Three-spin clusters in a Heisenberg magnet on a graph of nine sites and eleven bonds

Site i has spin sᵢ and spin vector Sᵢ (ħ = 1). Enclose the lowest eigenvalue E₀ of
  (a) H = 3S₁·S₂ − S₁·S₃ − S₂·S₄ − S₂·S₅ + 4S₃·S₅ − S₃·S₆ − S₄·S₇ + 4S₅·S₇ + 3S₅·S₈ + 4S₆·S₈ + 4S₈·S₉, with all spins 1/2
  (b) H = 2S₁·S₂ + 4S₁·S₃ + 2S₂·S₄ + S₂·S₅ + S₃·S₅ + S₃·S₆ + S₄·S₇ + 2S₅·S₇ + 2S₅·S₈ + S₆·S₈ + S₈·S₉, with all spins 1/2

Bounds are rounded outwards (lower ones down, upper ones up). Percentages come from the rounded numbers as printed.

(a) Giving each term its own lowest eigenvalue, E₀ ≥ −71/4. On the doublets of three spins ½, the swaps 2Sᵢ·Sⱼ + ½ act as reflections in mirrors 60° apart. So a cluster with couplings u, v, w has the levels −(u + v + w)/4 ± R/2, with R² = u² + v² + w² − uv − uw − vw, and a quartet at (u + v + w)/4. Split H into these parts:
  −S₃·S₆ ≥ −1/4
  −S₄·S₇ ≥ −1/4
  S₁·S₂ − S₁·S₃ has R² = 1 + 1 + 1 = 3, minimum −√3/2
  S₁·S₂ − S₂·S₄ has R² = 3, minimum −√3/2
  S₁·S₂ − S₂·S₅ has R² = 3, minimum −√3/2
  4S₃·S₅ + 4S₅·S₇ has R² = 16 + 16 − 16 = 16, minimum −4
  (3/2)S₅·S₈ + (3/2)S₆·S₈ has R² = 9/4 + 9/4 − 9/4 = 9/4, minimum −3/2
  (3/2)S₅·S₈ + (3/2)S₈·S₉ has R² = 9/4, minimum −3/2
  (5/2)S₆·S₈ + (5/2)S₈·S₉ has R² = 25/4 + 25/4 − 25/4 = 25/4, minimum −5/2
The shared terms add up: 1 + 1 + 1 = 3 for S₁·S₂; 3/2 + 3/2 = 3 for S₅·S₈; 3/2 + 5/2 = 4 for S₆·S₈, S₈·S₉. So E₀ ≥ −10 − 3√3/2 ≥ −12.5981.

For an upper bound, take the state with
  S₅ and S₃ + S₇ (spin 1) coupled to spin 1/2 up, with scalar product −1 and ⟨S₃ᶻ⟩ = ⟨S₇ᶻ⟩ = 1/3, ⟨S₅ᶻ⟩ = −1/6
  S₆ + S₉ (spin 1) and S₈ coupled to spin 1/2 up, with scalar product −1 and ⟨S₆ᶻ⟩ = ⟨S₉ᶻ⟩ = 1/3, ⟨S₈ᶻ⟩ = −1/6
  the singlet S₁·S₂ = −3/4
  S₄ᶻ = 1/2
In a group of sites at its largest spin p, Sᵢ acts as sᵢ/p times the group's spin, and an inner bond gives sᵢsⱼ. The moments follow from a rule: if spins p and q are coupled to total spin S with Sᶻ = S, the first has the mean z component [S(S+1) + p(p+1) − q(q+1)]/(2S + 2). A bond between separate factors of the state gives ⟨Sᵢᶻ⟩⟨Sⱼᶻ⟩. This gives ⟨H⟩ = 3·(−3/4) + 4·(−1/2) − (1/3)·(1/3) − (1/2)·(1/3) + 4·(−1/2) + 3·(−1/6)·(−1/6) + 4·(−1/2) + 4·(−1/2) = −94/9 ≤ −10.4444.

Hence −12.5981 ≤ E₀ ≤ −10.4444, a gap of 21% of the trial energy's depth below the spectrum's mean (at 0). Numerically (uncertified) E₀ ≈ −10.6950, so the lower bound has 88% of the slack.

(b) Term by term, E₀ ≥ −27/2. Split H into these parts:
  2S₁·S₂ + 2S₁·S₃ has R² = 4 + 4 − 4 = 4, minimum −2
  S₁·S₃ + S₃·S₅ has R² = 1 + 1 − 1 = 1, minimum −1
  S₁·S₃ + S₃·S₆ has R² = 1, minimum −1
  S₂·S₄ + S₂·S₅ has R² = 1, minimum −1
  S₂·S₄ + S₄·S₇ has R² = 1, minimum −1
  2S₅·S₇ + 2S₅·S₈ has R² = 4, minimum −2
  S₆·S₈ + S₈·S₉ has R² = 1, minimum −1
Here 2 + 1 + 1 = 4 for S₁·S₃; 1 + 1 = 2 for S₂·S₄. So E₀ ≥ −9.

For an upper bound, take 4a + 3b + 2c − 3d, where a = (1,3)(2,4)(5,7)(6,8), b = (1,3)(2,4)(5,8)(6,7), c = (1,2)(3,5)(4,7)(6,8), d = (1,3)(2,4)(5,7)(8,9) are products of singlets (↑↓ − ↓↑)/√2, with the free spin up. Between two of them, Sᵢ·Sⱼ is −3/4 or 3/4 times the overlap if their bonds link i to j in an odd or even number of steps, and otherwise 0. So
  ⟨a|H|a⟩ = (3/4)(−4 − 2 − 2 − 1) = −27/4
  ⟨a|b⟩ = 1/2, ⟨a|H|b⟩ = (3/8)(−4 − 2 − 2 − 2 − 1) = −33/8
  ⟨a|c⟩ = 1/4, ⟨a|H|c⟩ = (3/16)(−2 − 4 − 2 − 1 − 1 − 1 − 2 − 1) = −21/8
  ⟨a|d⟩ = −1/2, ⟨a|H|d⟩ = (−3/8)(−4 − 2 − 2 − 1 − 1) = 15/4
  ⟨b|H|b⟩ = (3/4)(−4 − 2 − 2) = −6
  ⟨b|c⟩ = 1/8, ⟨b|H|c⟩ = (3/32)(−2 − 4 − 2 − 1 − 1 − 1 − 1 − 2 − 2 − 1) = −51/32
  ⟨b|d⟩ = −1/4, ⟨b|H|d⟩ = (−3/16)(−4 − 2 − 2 − 2 − 1 − 1) = 9/4
  ⟨c|H|c⟩ = (3/4)(−2 − 1 − 1 − 1) = −15/4
  ⟨c|d⟩ = −1/8, ⟨c|H|d⟩ = (−3/32)(−2 − 4 − 2 − 1 − 1 − 1 − 2 − 1 − 1) = 45/32
  ⟨d|H|d⟩ = (3/4)(−4 − 2 − 2 − 1) = −27/4
and ⟨H⟩ = [16·(−27/4) + 24·(−33/8) + 16·(−21/8) − 24·(15/4) + 9·(−6) + 12·(−51/32) − 18·(9/4) + 4·(−15/4) − 12·(45/32) + 9·(−27/4)]/[16 + 24·(1/2) + 16·(1/4) − 24·(−1/2) + 9 + 12·(1/8) − 18·(−1/4) + 4 − 12·(−1/8) + 9] = −727/98 ≤ −7.4183.

Hence −9 ≤ E₀ ≤ −7.4183, a gap of 21% of the trial energy's depth below the spectrum's mean (at 0). Numerically E₀ ≈ −7.8617, so the lower bound has 72% of the slack.